Sums of squares for the gap of a qutrit chain with a matrix-product ground state

On an infinite chain with the states |0⟩, |1⟩, |2⟩, Ω has amplitudes ⋯A(s₁)A(s₂)⋯, where
A(0) = [[0,3], [−1,0]]
A(1) = [[2,0], [0,1]]
A(2) = [[1,0], [0,−2]]
In H = Σhᵢ, each h projects 2 adjacent sites on the kernel of their density matrix in Ω. Bound the bulk gap Δ.

All bounds are rounded outwards (lower ones down, upper ones up). The percentage width comes from the printed bounds, as does the percentage after “at least”, which is rounded down.

The entries of A(s₁)A(s₂) give the 2-site states that occur in Ω:
(1,1): −3|00⟩ + 4|11⟩ + 2|12⟩ + 2|21⟩ + |22⟩
(1,2): 3|01⟩ − 6|02⟩ + 6|10⟩ + 3|20⟩
(2,1): −2|01⟩ − |02⟩ − |10⟩ + 2|20⟩
(2,2): −3|00⟩ + |11⟩ − 2|12⟩ − 2|21⟩ + 4|22⟩
They span 4 of 9 dimensions. Products of length 2 span all 2×2 matrices and 3 sites have exactly 4 zero-energy states. So on any longer stretch those differ only by their end indices, and Ω is the infinite chain's only one. The range of h, split into the parts P that it does not mix, is the orthogonal complement, spanned by these orthogonal vectors (squared norms in brackets):
P₁: φ₁ = |12⟩ − |21⟩ (2); φ₂ = 5|00⟩ + 3|11⟩ + 3|22⟩ (43); φ₃ = 4|11⟩ − 3|12⟩ − 3|21⟩ − 4|22⟩ (50)
P₂: φ₄ = |01⟩ − 2|02⟩ − 2|10⟩ − |20⟩ (10); φ₅ = 2|01⟩ + |02⟩ − |10⟩ + 2|20⟩ (10)

The transfer map E(X) = ΣA(s)XA(s)ᵀ is [[5,9], [1,5]] on X₁₁,X₂₂ and [[0,−3], [−3,0]] on X₁₂,X₂₁. From (x + 3)(x − 2)(x − 3)(x − 8) = 0 its top eigenvalue is λ = 8, with left eigenvector L = diag(1, 3) and right R = diag(3, 1). The next in modulus is 3, so the correlation length is 1.02.

Upper bound. Superpose, with phases zˣ = e^(ikx), the states in which site x has B in place of A, where B(0) = e₁₁ + 2e₂₂, B(1) = −3e₁₂ + e₂₁, B(2) = 0 in matrix units eᵢⱼ. A term of H feels only the copies with B under it, and each φ contributes:
φ | N = ⟨φ|BA + zAB⟩ | tr(N†LNR)/‖φ‖²
φ₁ | (6+3z)e₁₂ + (1+2z)e₂₁ | 45 + 36 cos k
φ₂ | (6+12z)e₁₂ + (−4−2z)e₂₁ | 360/43 + (288/43) cos k
φ₃ | (−30−15z)e₁₂ + (5+10z)e₂₁ | 45 + 36 cos k
φ₄ | (−6−2z)e₁₁ + (4+3z)e₂₂ | 39/2 + (72/5) cos k
φ₅ | (2+6z)e₁₁ + (−3−4z)e₂₂ | 39/2 + (72/5) cos k
The sum 5907/43 + (23112/215) cos k, over λ²tr(LR) = 384, is the energy per site: 0.6377 at k = 0. Copies 0,1,2,3 sites apart overlap by 11/16, 3/8, 45/256, 27/512, and the Fourier sum of all overlaps is the squared norm per site, 1733/880. So Δ ≤ 0.324. The single mode Σₓe^(ikx)(Oₓ − ⟨O⟩)Ω with O = |0⟩⟨1| and k = 0 gives 0.697. Optimizing B on 1, 2, 3, 4, 5 sites (8, 24, 72, 216, 648 parameters, 2 s) gives Δ ≤ 0.322, 0.3070, 0.3065, 0.3065, 0.3065 at k = 0.

A short certificate, checked exactly, is M = 0.5{h₁,h₂} + 0.5{h₂,h₃} + {h₁,h₃} + ΣᵢΣ_P aᵢ(P) Pᵢ ≥ 0, where h = ΣP:
P | a₁, a₂, a₃ | 1 − Σa
P₁ | 0.2, 0.35, 0.2 | 0.25
P₂ | 0.13, 0.5, 0.12 | 0.25
The anticommutators have total weight 1 at each distance up to 2, as in H², and farther terms commute and have products ≥ 0. So the translates of M add up to at most H² − 0.25H, and Δ ≥ 0.25.

Lower bounds. Let εₘ be the least nonzero level of m consecutive terms with open ends. Terms more than 1 apart commute, so their products are ≥ 0, and ‖h‖ ≤ 1. Squaring the block and adding its translates, as Knabe did, then gives Δ ≥ (mεₘ − 1)/(m − 1). Gosset and Mozgunov's weights j(m + 1 − j) on the terms give (35/32)(ε₅ − 1/7) at m = 5. More flexibly, a semidefinite program makes Σᵢⱼhᵢhⱼ/(m − |i − j|) − γΣhᵢ/m + Y⊗1 − 1⊗Y ≥ 0 on the block, where Y acts on the excited states of m − 1 terms, within each class of strings that they connect. Over all translates Y cancels and only distant products are missing, so H² ≥ γH and Δ ≥ γ.
m | largest matrix | εₘ ≥ | Knabe | Gosset–Mozgunov | unknowns in Y | γ | seconds
2 | 14 | 1/2 | none | none | 9 | none | 0.01
3 | 41 | 0.4217 | 0.132 | 0.169 | 144 | 0.266 | 0.05
4 | 122 | 0.3823 | 0.1764 | 0.217 | 1521 | 0.3036 | 2
5 | 365 | 0.3624 | 0.203 | 0.240 | – | not run | 0.1

What mattered at m = 4. Each version of that inequality is limited by a worst block state (uncertified), whose products at distance 0, 1, … add up to about the best γ, in units of its energy. With Y = 0 it has 16, 34, 34, 16% of its energy on successive terms (averaged over degenerate states), whereas Y forces equal shares.
version | % of its energy in the leading parts of h | products by distance | γ
Y = 0 | P₁: 68, P₂: 32 | 1.000, −0.849, 0.045, 0.0003 | 0.196
no products beyond distance 1 | P₁: 66, P₂: 34 | 1.000, −0.822 | 0.177
full | P₁: 69, P₂: 31 | 1.000, −0.743, 0.046, 0.001 | 0.3036
The best trial state puts 68, 32% of its energy in P₁, P₂.

So 0.3036 ≤ Δ ≤ 0.3065, a width of 0.95% of the upper bound. The level ε₅ exceeds Δ by at least 18%. A ring of 9 sites has gap 0.306 (uncertified).